7 repelling beads joined by 10 springs

Classical beads a to g move in three dimensions. Each of the springs ab, ad, af, bc, cd, ce, cf, cg, de, ef has the energy r²/2, and each of the 21 pairs of beads adds 1/r², r being their distance. Springs can cross. Enclose the lowest energy E₀.

Bounds are rounded outwards (lower ones down, upper ones up), the best c down, and energies in other dimensions up. Gaps come from the printed bounds.

For any w > 0, 1/r² ≥ m(w) − wr²/2 with m = √(2w), and equality at w = 2/r⁴. Giving each pair a weight w leaves Σ m(w) plus a quadratic form in the positions, with the matrix Ω = L − L(w), where L is the springs' graph Laplacian and L(w) that of the weights. So Ω ⪰ 0 proves E₀ ≥ Σ m(w).

Equal weights. The degrees are 3, 2, 5, 3, 3, 3, 1, and det(λ − L) = λ(λ − 3)(λ⁵ − 17λ⁴ + 106λ³ − 298λ² + 371λ − 161). Its lowest nonzero root, 0.9418, must cover the eigenvalue 7w of L(w), so w = 0.1345 (rounded down) and E₀ ≥ 10.89.

Paths. There are 10, 10, 1 pairs at graph distances D = 1, 2, 3. Try w = c/D⁴. By Cauchy–Schwarz a pair's r² is at most D times the sum of r² along a shortest path, so it loads each spring there by c/D³, shared equally among such paths. The loads, divided by c, are
cg: 1 + 4/8 + 1/27 = 1.537
bc: 1 + (10/3)/8 + (1/3)/27 = 1.429
cd cf: 1 + (13/6)/8 + (1/3)/27 = 1.2832
ce: 1 + 2/8 = 1.25
ad af: 1 + (5/3)/8 + (1/3)/27 = 1.2207
ab: 1 + (4/3)/8 + (1/3)/27 = 1.179
de ef: 1 + (5/6)/8 = 1.1042
Loads up to 1 keep Ω ⪰ 0, so c ≈ 0.6506. The unrounded c gives m ≈ 1.1407, 0.2852, 0.1267 and E₀ ≥ 14.38. Testing Ω directly allows c = 0.7505, for 15.45.

Free weights. E is convex in the Gram matrix of the beads, so its minimum in 6 dimensions is easy to find, and its unrounded distances give the best w, here rounded down.
pairs | D | r | w | m
ab | 1 | 1.276 | 0.755 | 1.2288
ad af | 1 | 1.315 | 0.668 | 1.1559
bc | 1 | 1.387 | 0.539 | 1.0383
cd cf | 1 | 1.316 | 0.665 | 1.1533
ce | 1 | 1.266 | 0.779 | 1.2482
cg | 1 | 1.373 | 0.562 | 1.0602
de ef | 1 | 1.231 | 0.872 | 1.3206
ac | 2 | 1.650 | 0.27 | 0.7348
ae | 2 | 1.957 | 0.136 | 0.5215
bd bf | 2 | 1.858 | 0.167 | 0.5779
be | 2 | 2.424 | 0.0579 | 0.3403
bg | 2 | 2.265 | 0.076 | 0.3899
df | 2 | 1.624 | 0.287 | 0.7576
dg fg | 2 | 2.520 | 0.0495 | 0.3146
eg | 2 | 2.261 | 0.0765 | 0.3912
ag | 3 | 2.972 | 0.0256 | 0.2263
Ω has the diagonal 0.477, 0.238, 1.52, 0.292, 0.207, 0.292, 0.161, and exact elimination finds only the positive pivots 0.477, 0.112, 0.442, 0.005, 0.006, 0.001. So E₀ ≥ 16.981. Weights of 14 digits (<0.01 s) give 16.992691, and with the best of 150 descents in 3D,
16.992691 ≤ E₀ ≤ 16.992692.

Relative to the upper bound, the gap is 36% with equal weights, 15% with paths, 9.1% with the best c and under 0.0001% with free weights. The relaxed optimum spans 3 dimensions (numerically), with Σx² = 5.35, 3.43, 1.32 along its principal axes. The best energies found in 1D (26.1515) and in 2D (18.2240) obey the same bound.